Exactly solvable pieces for the SU(3) Heisenberg model on a modulated square lattice, J = (3/4, 1, 1/3)

SU(3) spins, each with three colours, sit on an infinite square lattice with a periodic pattern of couplings. Its 2D cell has three sites (A1, A2, B), and A2(0,1) is A2 shifted by (0,1) cells. Each cell's six bonds form three symmetry classes:
class 1, J₁ = 3/4: A1–B, A2–B (making three-site paths)
class 2, J₂ = 1: A1–A2(0,1), A1–A2(−1,1) (making chains)
class 3, J₃ = 1/3: A1–B(−1,0), A2–B(−1,0) (making three-site paths)
H = Σ J Pᵢⱼ counts each bond once, and Pᵢⱼ swaps two sites' colours. Bound the ground-state energy per site, e.

Decimal bounds are rounded outwards (lower ones down, upper ones up). Gaps and percentages come from the printed numbers.

Let pₖ be the mean of ⟨P⟩ over class k. The classes have 2/3, 2/3 and 2/3 bonds per site, so e = (1/2)p₁ + (2/3)p₂ + (2/9)p₃. An operator inequality on a small piece, averaged over its symmetry copies, constrains p₁, p₂ and p₃ in any state. Minimizing e under such constraints gives a lower bound. A piece's sites are numbered as listed. The sum C of all swaps within a set equals Σ (column − row) over the boxes of its Young diagram, which has at most three rows, and subsets' diagrams combine by the Littlewood–Richardson rule. Diagrams are given by row lengths, in the order of the C terms.

Single bonds allow −1 ≤ p₁, p₂, p₃ ≤ 1, so e ≥ −25/18, with the optimum p = (−1, −1, −1).

Stars.
(a) On the three-arm star {A1, B, A2(0,1), A2(−1,1)}, P₁₂+P₁₃+P₁₄ = C(1…4) − C(2…4) has minimum −2, at [2,1,1] [2,1] (C = −2, 0), and next −1, at [3,1] [3] (C = 2, 3). Its bonds 1–2 (class 1) and 1–3, 1–4 (class 2) give p₁ + 2p₂ ≥ −2, which the last optimum's −3 violates.
(b) On the four-arm star {B, A1, A2, A1(1,0), A2(1,0)}, P₁₂+P₁₃+P₁₄+P₁₅ = C(1…5) − C(2…5) has minimum −2, at [2,2,1] [2,2] (C = −2, 0) and [3,1,1] [3,1] (C = 0, 2), and next −1, at [4,1] [4] (C = 5, 6). Its bonds 1–2, 1–3 (class 1) and 1–4, 1–5 (class 3) give 2p₁ + 2p₃ ≥ −2, which the last optimum's −4 violates.
(c) The four-arm star {A1, B, A2(0,1), B(−1,0), A2(−1,1)} has the levels of (b). Its bonds 1–2 (class 1), 1–3, 1–5 (class 2) and 1–4 (class 3) give p₁ + 2p₂ + p₃ ≥ −2, which the last optimum's −4 violates.
By (a), (b) and (c), e = (5/18)(p₁ + 2p₂) + (1/12)(2p₁ + 2p₃) + (1/18)(p₁ + 2p₂ + p₃) ≥ −5/9 − 1/6 − 1/9 = −5/6, now at p = (−1, −1/2, 0).

Complete multipartite pieces.
(d) On the square {A1, A1(1,0), B, A2(0,1)} (opposite corners first), P₁₃+P₁₄+P₂₃+P₂₄ = C(1…4) − C(3,4) − C(1,2) has minimum −2, at [2,1,1] [2] [1,1] (C = −2, 1, −1) and [2,2] [2] [2] (C = 0, 1, 1), up to swapping like groups of sites, and next 0, for example at [2,1,1] [1,1] [1,1] (C = −2, −1, −1). Its bonds 1–3 (class 1), 1–4, 2–4 (class 2) and 2–3 (class 3) give p₁ + 2p₂ + p₃ ≥ −2, which the last optimum's −2 just meets.
They gain nothing, as p = (−1, −1/2, 0) still satisfies both inequalities kept for these pieces. The other is 2p₁ + 2p₃ ≥ −2, from equal weights on the square {A1, A2, B, B(−1,0)} (opposite corners first).

Trial states give upper bounds.
A group of n sites, antisymmetrized in n colours, has P = −1 inside. Between groups of n and m sites with s colours in common, ⟨P⟩ = s/(nm).
Colour {A1, B, A2(0,1)} with 1,2,3, and repeat in every cell. Then p₁ = (−1 + 1/3)/2 = −1/3, p₂ = (−1 + 1/3)/2 = −1/3 and p₃ = 1/3, so e ≤ −17/54 < −0.3148.
Random colours have e = 25/54, and the trial state gains 7/9 on that.

Each row keeps the pieces above it, except in the last column. Gaps run from the exact fractions above to the −17/54 of the trial state, relative to that gain.
pieces added | inequalities kept for these pieces (the strongest for each left side) | e ≥ | gap | e ≥ from these and single bonds
single bonds | 6 | −1.3889 | 138% | −1.3889
stars | 12 | −0.8334 | 67% | −0.8334
complete multipartite pieces | 2 | −0.8334 | 67% | −0.9445
The last column also rests on:
  for complete multipartite pieces, e = (5/18)p₁ + (2/9)p₂ + (2/9)(p₁ + 2p₂ + p₃) ≥ −5/18 − 2/9 − 4/9 = −17/18
Of the inequalities kept in all rows together, nine aren't printed above, as no bound in the table needs them.

So −0.8334 ≤ e ≤ −0.3148. The trial state leaves slack 1 in (a), 2 in (b) and 4/3 in (c). Multiplied by 5/18, 1/12 and 1/18, that is 54%, 32% and 14% of the gap of 14/27. With e ≤ −17/54, single bonds and the lettered inequalities force p₂ ≤ 0.278.

With unweighted pieces alone, the bound depends on the number of colours as follows:
colours | inequalities that decide | e ≥
2 | p₁ + 2p₂ ≥ −1 (three-arm star); 2p₁ + 2p₃ ≥ −1 (four-arm star); p₁ + 2p₂ + p₃ ≥ −1 (four-arm star) | −5/12
3 | p₁ + 2p₂ ≥ −2 (three-arm star); 2p₁ + 2p₃ ≥ −2 (four-arm star); p₁ + 2p₂ + p₃ ≥ −2 (four-arm star) | −5/6
4 | p₁ ≥ −1 (bond); p₂ ≥ −1 (bond); p₁ + 2p₂ + p₃ ≥ −3 (four-arm star) | −7/6
5, 6 or 8 | p₁ ≥ −1 (bond); p₂ ≥ −1 (bond); p₃ ≥ −1 (bond) | −25/18